Ground-state bootstrap of a soft mode with three components

On the whole of ℝ³, with ħ = 1, H = ½(p_x² + p_y² + p_z²) + V and
  V = 0.5(x² + y² + z²) + (x² + y² + z²)² + 0.5(x²y² + x²z² + y²z²) − 0.25(xy + yz + xz).
Bound the ground energy E₀ on both sides.

Bounds, including derived ones, are rounded outwards (lower ones down, upper ones up). Widths and growth factors come from the printed numbers, and keep two significant digits.

Expanded, V = x⁴ + 2.5x²y² + 2.5x²z² + y⁴ + 2.5y²z² + z⁴ + 0.5x² − 0.25xy − 0.25xz + 0.5y² − 0.25yz + 0.5z². The ground state is invariant under (x, y, z) → (−x, −y, −z), (y, z) → (z, y) and (x, y) → (y, x). The partial derivatives of V are
  V_x = 4x³ + 5xy² + 5xz² + x − 0.25y − 0.25z
  V_y = 5x²y + 4y³ + 5yz² − 0.25x + y − 0.25z
  V_z = 5x²z + 5y²z + 4z³ − 0.25x − 0.25y + z
Stationarity, ⟨[H, O]⟩ = 0, gives
  O = xp_x: ⟨p_x²⟩ = 4⟨x⁴⟩ + 5⟨x²y²⟩ + 5⟨x²z²⟩ + ⟨x²⟩ − 0.25⟨xy⟩ − 0.25⟨xz⟩
So E₀ = ⟨ε⟩, with ε = 3x⁴ + 7.5x²y² + 7.5x²z² + 3y⁴ + 7.5y²z² + 3z⁴ + x² − 0.5xy − 0.5xz + y² − 0.5yz + z².

Every state has ⟨O†O⟩ ≥ 0, and the ground state also has ⟨O†[H, O]⟩ ≥ 0, as O cannot lower its energy. For O = ∂_x + W, with a polynomial W, these are ⟨P⟩ ≥ 0 and ⟨N⟩ ≥ 0, where
  P = xV_x + W² − W_x, N = ½V_xx − 2WV_x + 0.5|∇W|², and likewise in the other variables.

From below:
  O = ∂_x + 2x − 0.1y − 0.1z: P₁ = 4x⁴ + 5x²y² + 5x²z² + 5x² − 0.65xy − 0.65xz + 0.01y² + 0.02yz + 0.01z² − 2
  O = ∂_y − 0.1x + 2y − 0.1z: P₂ = 5x²y² + 4y⁴ + 5y²z² + 0.01x² − 0.65xy + 0.02xz + 5y² − 0.65yz + 0.01z² − 2
  O = ∂_z − 0.1x − 0.1y + 2z: P₃ = 5x²z² + 5y²z² + 4z⁴ + 0.01x² + 0.02xy − 0.65xz + 0.01y² − 0.65yz + 5z² − 2
  ε − 0.5P₁ − 0.5P₂ − 0.5P₃ = x⁴ + 2.5x²y² + 2.5x²z² + y⁴ + 2.5y²z² + z⁴ − 1.51x² + 0.14xy + 0.14xz − 1.51y² + 0.14yz − 1.51z² + 3
This equals 2.4 + vᵀGv, where the positive pivots of G's Gaussian elimination show that it is a sum of squares:
  v = (z², yz, y², xz, xy, x², 1), G = [1, 0, 0.98, 0, −0.08, 0.98, −0.755; 0, 0.54, 0, 0.08, 0.08, −0.08, 0.07; 0.98, 0, 1, −0.08, 0, 0.98, −0.755; 0, 0.08, −0.08, 0.54, 0.08, 0, 0.07; −0.08, 0.08, 0, 0.08, 0.54, 0, 0.07; 0.98, −0.08, 0.98, 0, 0, 1, −0.755; −0.755, 0.07, −0.755, 0.07, 0.07, −0.755, 0.6], pivots ≈ 1.0, 0.54, 0.040, 0.37, 0.23, 0.0091, 0.012
Hence E₀ ≥ 2.4.

From above:
  O = ∂_x + 2.8x: N₄ = −22.4x⁴ − 28x²y² − 28x²z² + 0.4x² + 1.4xy + 1.4xz + 2.5y² + 2.5z² + 4.42
  O = ∂_y + 2.8y: N₅ = −28x²y² − 22.4y⁴ − 28y²z² + 2.5x² + 1.4xy + 0.4y² + 1.4yz + 2.5z² + 4.42
  O = ∂_z + 2.8z: N₆ = −28x²z² − 28y²z² − 22.4z⁴ + 2.5x² + 1.4xz + 2.5y² + 1.4yz + 0.4z² + 4.42
  −ε − 0.2N₄ − 0.2N₅ − 0.2N₆ = 1.48x⁴ + 3.7x²y² + 3.7x²z² + 1.48y⁴ + 3.7y²z² + 1.48z⁴ − 2.08x² − 0.06xy − 0.06xz − 2.08y² − 0.06yz − 2.08z² − 2.652
This equals −3.4 + vᵀGv:
  v = (z², yz, y², xz, xy, x², 1), G = [1.48, 0, 1.46, 0, 0.046, 1.46, −1.04; 0, 0.78, 0, −0.046, −0.046, 0.046, −0.03; 1.46, 0, 1.48, 0.046, 0, 1.46, −1.04; 0, −0.046, 0.046, 0.78, −0.046, 0, −0.03; 0.046, −0.046, 0, −0.046, 0.78, 0, −0.03; 1.46, 0.046, 1.46, 0, 0, 1.48, −1.04; −1.04, −0.03, −1.04, −0.03, −0.03, −1.04, 0.748], pivots ≈ 1.5, 0.78, 0.040, 0.72, 0.72, 0.026, 0.0089
Hence E₀ ≤ 3.4.

Give weight 1 to x, y and z and weight 2 to each momentum. Both conditions, for all O up to a total weight, and stationarity, for products of two such O, form a semidefinite program in the moments. Its least and greatest ⟨H⟩ bound E₀, and its duals are checked exactly. The width between the bounds is relative to the zero-point energy, E₀ − min V ≈ 2.80.

constraints | free moments | lower | upper | width | seconds
⟨V⟩ with position moments only | 6 | −0.0001 | none | — | 0.02
weight 2, without ⟨O†[H, O]⟩ ≥ 0 | 6 | 2.43 | none | — | 0.04
weight 2 (13 operators) | 6 | 2.43 | 3.33 | 0.32 | 0.06
weight 3 (32 operators) | 15 | 2.8010 | 2.841 | 0.014 | 0.1
weight 4 (71 operators) | 29 | 2.8032111 | 2.80361 | 1.4×10⁻⁴ | 0.6
weight 5 (140 operators) | 54 | 2.80322002 | 2.80322026 | 8.6×10⁻⁸ | 3

Trial states give E₀ ≤ 2.817 (Hartree product) and E₀ ≤ 2.80322004 (24 oscillator states a variable). The bootstrap's upper bound passes the first at weight 4.

With constraints left out at weight 4, each bound's distance from the opposite end of the best interval, [2.80322002, 2.80322004], grows by the factor in brackets:

restriction | lower | upper
momenta appear in no product | 2.7943 (×1000) | 3.30 (×1300)
no product of two momenta | 2.803152 (×7.6) | 2.80362 (×1.0)
no O above weight 2 mixes variables | 2.713 (×10000) | 2.97 (×430)
no O above weight 2 mixes three variables | 2.8032104 (×1.1) | 2.80374 (×1.3)
⟨O†[H, O]⟩ ≥ 0 only to weight 3, stationarity kept | 2.8010 (×250) | 2.841 (×97)

The same constraints bound other means. The further columns are uncertified.

mean of | certified at weight 4 | a loose optimum at weight 2, without ⟨O†[H, O]⟩ ≥ 0 | Hartree product state
x² | [0.21513, 0.21531] | 0.25 | 0.21
xy | [0.004466, 0.004553] | 0.0078 | 0 within 10⁻⁴
x⁴ | [0.13184, 0.13207] | 0.19 | 0.13
p_x² | [1.17485, 1.17509] | 1.00 | 1.18

The covariance of x and y is in [0.004466, 0.004553], so they are correlated. The variance of x is at least 0.215, so the dipole sum rule makes its polarizability at least 4 × 0.215² ≥ 0.184. The harmonic approximation min V + ½Σω, with min V ≈ 0 and ω ≈ 0.71, 1.12, 1.12, gives 1.475, which is provably too low.